Sums of squares for the gap of a 6-state chain with a matrix-product ground state

On an infinite chain with the states |0⟩, |1⟩, |2⟩, |3⟩, |4⟩, |5⟩, Ω has amplitudes ⋯A(s₁)A(s₂)⋯, where
A(0) = [[0,2,0], [0,0,0], [0,0,0]]
A(1) = [[1,0,0], [0,1,0], [0,0,−2]]
A(2) = [[0,0,0], [1,0,0], [0,−2,0]]
A(3) = [[0,0,0], [1,0,0], [0,1,0]]
A(4) = [[0,0,0], [0,0,0], [1,0,0]]
A(5) = [[0,1,0], [0,0,−1], [0,0,0]]
In H = Σhᵢ, each h = P₁ + P₂ + 3P₃ + P₄ + 2P₅ + 2P₆ acts on 2 adjacent sites. The P's project on the spans of these vectors:
P₁: |00⟩; |04⟩; |24⟩; |34⟩; |42⟩; |43⟩; |44⟩; |50⟩
P₂: |01⟩ − |10⟩; 2|01⟩ + |10⟩ − 4|15⟩ − 2|51⟩
P₃: |02⟩ − |03⟩; |20⟩ − |30⟩; |02⟩ − |20⟩ − 2|53⟩; |11⟩ − 2|25⟩ − |53⟩; |02⟩ + |20⟩ + |30⟩ − 2|52⟩; |25⟩ + 2|35⟩ − |52⟩ + |53⟩
P₄: |05⟩ − 2|55⟩
P₅: |13⟩ − |21⟩; |13⟩ + |40⟩ + |54⟩; |31⟩ − |45⟩ + |54⟩; |12⟩ − |31⟩ − |40⟩ − |45⟩; |31⟩ − |40⟩ + |45⟩ + |54⟩
P₆: |14⟩ − |22⟩; |14⟩ − |23⟩; |32⟩ − |33⟩; |32⟩ − |41⟩; |14⟩ + |33⟩ + |41⟩
Bound the bulk gap Δ.

All bounds are rounded outwards (lower ones down, upper ones up). The percentage width comes from the printed bounds.

The entries of A(s₁)A(s₂) give the 2-site states that occur in Ω:
(1,1): 2|02⟩ + 2|03⟩ + |11⟩ + |52⟩ + |53⟩
(1,2): 2|01⟩ + 2|10⟩ + |15⟩ + |51⟩
(1,3): −2|05⟩ − |55⟩
(2,1): |12⟩ + |13⟩ + |21⟩ + |31⟩ − |54⟩
(2,2): |11⟩ + 2|20⟩ + |25⟩ + 2|30⟩ + |35⟩ + 2|52⟩ − |53⟩
(2,3): −|15⟩ + 2|51⟩
(3,1): −2|14⟩ − 2|22⟩ − 2|23⟩ + |32⟩ + |33⟩ + |41⟩
(3,2): 4|12⟩ − 2|13⟩ − 2|21⟩ + |31⟩ + 2|40⟩ + |45⟩
(3,3): 4|11⟩ + 2|25⟩ − |35⟩
They span 9 of 36 dimensions. Products of length 2 span all 3×3 matrices and 3 sites have exactly 9 zero-energy states. So on any longer stretch those differ only by their end indices, and Ω is the infinite chain's only one.

The transfer map E(X) = ΣA(s)XA(s)ᵀ is [[1,5,0], [2,1,1], [1,5,4]] on X₁₁,X₂₂,X₃₃, [[1,−1], [−1,−2]] on X₁₂,X₂₃ (likewise transposed) and −2 on X₁₃ (likewise transposed). From (x + 2)²(x − 6)(x² + x − 3)²(x² − 6) = 0 its top eigenvalue is λ = 6, with left eigenvector L = diag(1, 2, 1) and right R = diag(1, 1, 3). The next in modulus is 2.45, so the correlation length is 1.12.

One site has density matrix [[4,0,0,0,0,2], [0,15,0,0,0,0], [0,0,6,0,0,0], [0,0,0,3,0,0], [0,0,0,0,1,0], [2,0,0,0,0,7]]/36. A single mode Σₓe^(ikx)(Oₓ − ⟨O⟩)Ω is orthogonal to Ω, so Δ is at most its energy f/S, where f and S are the Fourier sums over all x of ⟨O₀†HOₓ⟩ and of the connected Cₓ = ⟨O₀†Oₓ⟩. The 9 best distinct bounds from the |s⟩⟨t|, with k the best multiple of π/2 or π/3 for each O:
O | ⟨O⟩ | C₀, C₁, C₂ | f | k | S | Δ ≤
|0⟩⟨0| | 1/9 | 8/81, −1/81, 1/81 | 0.190 − (20/1323) cos k | π | 64/405 | 1.30
|0⟩⟨2| | 0 | 1/6, 0, 0 | 0.265 + 0.0258 cos k | π | 1/6 | 1.44
|0⟩⟨4| | 0 | 1/36, 0, 0 | 187/4410 + (10/1323) cos k | π | 1/36 | 922/735
|1⟩⟨2| | 0 | 1/6, −1/36, 1/72 | 0.2255 − 0.04020 cos k | π | 43/162 | 1.01
|1⟩⟨3| | 0 | 1/12, 0, 1/216 | 0.114 + 0.000725 cos k | π | 31/324 | 1.19
|1⟩⟨4| | 0 | 1/36, −1/108, 1/324 | 0.02711 − 0.01292 cos k | π | 1/18 | 0.721
|1⟩⟨5| | 0 | 7/36, −11/216, 7/432 | 0.332 − 0.0733 cos k | π | 341/972 | 1.16
|5⟩⟨1| | 0 | 5/12, −11/216, 7/432 | 0.690 + 0.0554 cos k | π | 557/972 | 1.11
|5⟩⟨4| | 0 | 1/36, 0, 0 | 281/6615 − (8/1323) cos k | 0 | 1/36 | 964/735
Optimizing a plane wave of one tensor B that replaces the A's on 1, 2 sites (45, 270 parameters, 0.1 s) gives Δ ≤ 0.288, 0.245 at k = π.

Lower bounds. Let εₘ be the least nonzero level of m consecutive terms with open ends. Terms more than 1 apart commute, so their products are ≥ 0, and ‖h‖ ≤ 3. Squaring the block and adding its translates, as Knabe did, then gives Δ ≥ (mεₘ − 3)/(m − 1), which no length below makes positive. More flexibly, a semidefinite program makes Σᵢⱼhᵢhⱼ/(m − |i − j|) − γΣhᵢ/m + Y⊗1 − 1⊗Y ≥ 0 on the block, where Y acts on the excited states of m − 1 terms, within each class of strings that they connect. Over all translates Y cancels and only distant products are missing, so H² ≥ γH and Δ ≥ γ.
m | largest matrix | εₘ ≥ | unknowns in Y | γ | seconds
2 | 42 | 0.1596 | 63 | fails (≈ −0.77) | 0.1
3 | 220 | 0.1955 | 2908 | 0.144 | 13

What mattered at m = 3. Each version of that inequality is limited by a worst block state (uncertified), whose products at distance 0, 1, … add up to about the best γ, in units of its energy. With Y = 0 it has 28, 52, 20% of its energy on successive terms, whereas Y forces equal shares.
version | % of its energy in the leading parts of h | products by distance | γ
Y = 0 | P₃: 65, P₁: 17, P₅: 9, P₂: 8, the rest: 1 | 2.386, −3.204, 0.187 | none
no products beyond distance 1 | P₃: 43, P₂: 18, P₁: 16, P₅: 12, the rest: 11 | 2.052, −2.323 | none
full | P₁: 38, P₂: 36, P₃: 15, P₄: 6, the rest: 5 | 1.349, −1.350, 0.145 | 0.144
The best trial state puts 40, 37, 13, 7, 3, ≈0% of its energy in P₁, P₂, P₃, P₄, P₅, P₆.

So 0.144 ≤ Δ ≤ 0.245, a width of 41% of the upper bound. A ring of 5 sites has gap 0.294 (uncertified), but these bounds are for the infinite chain.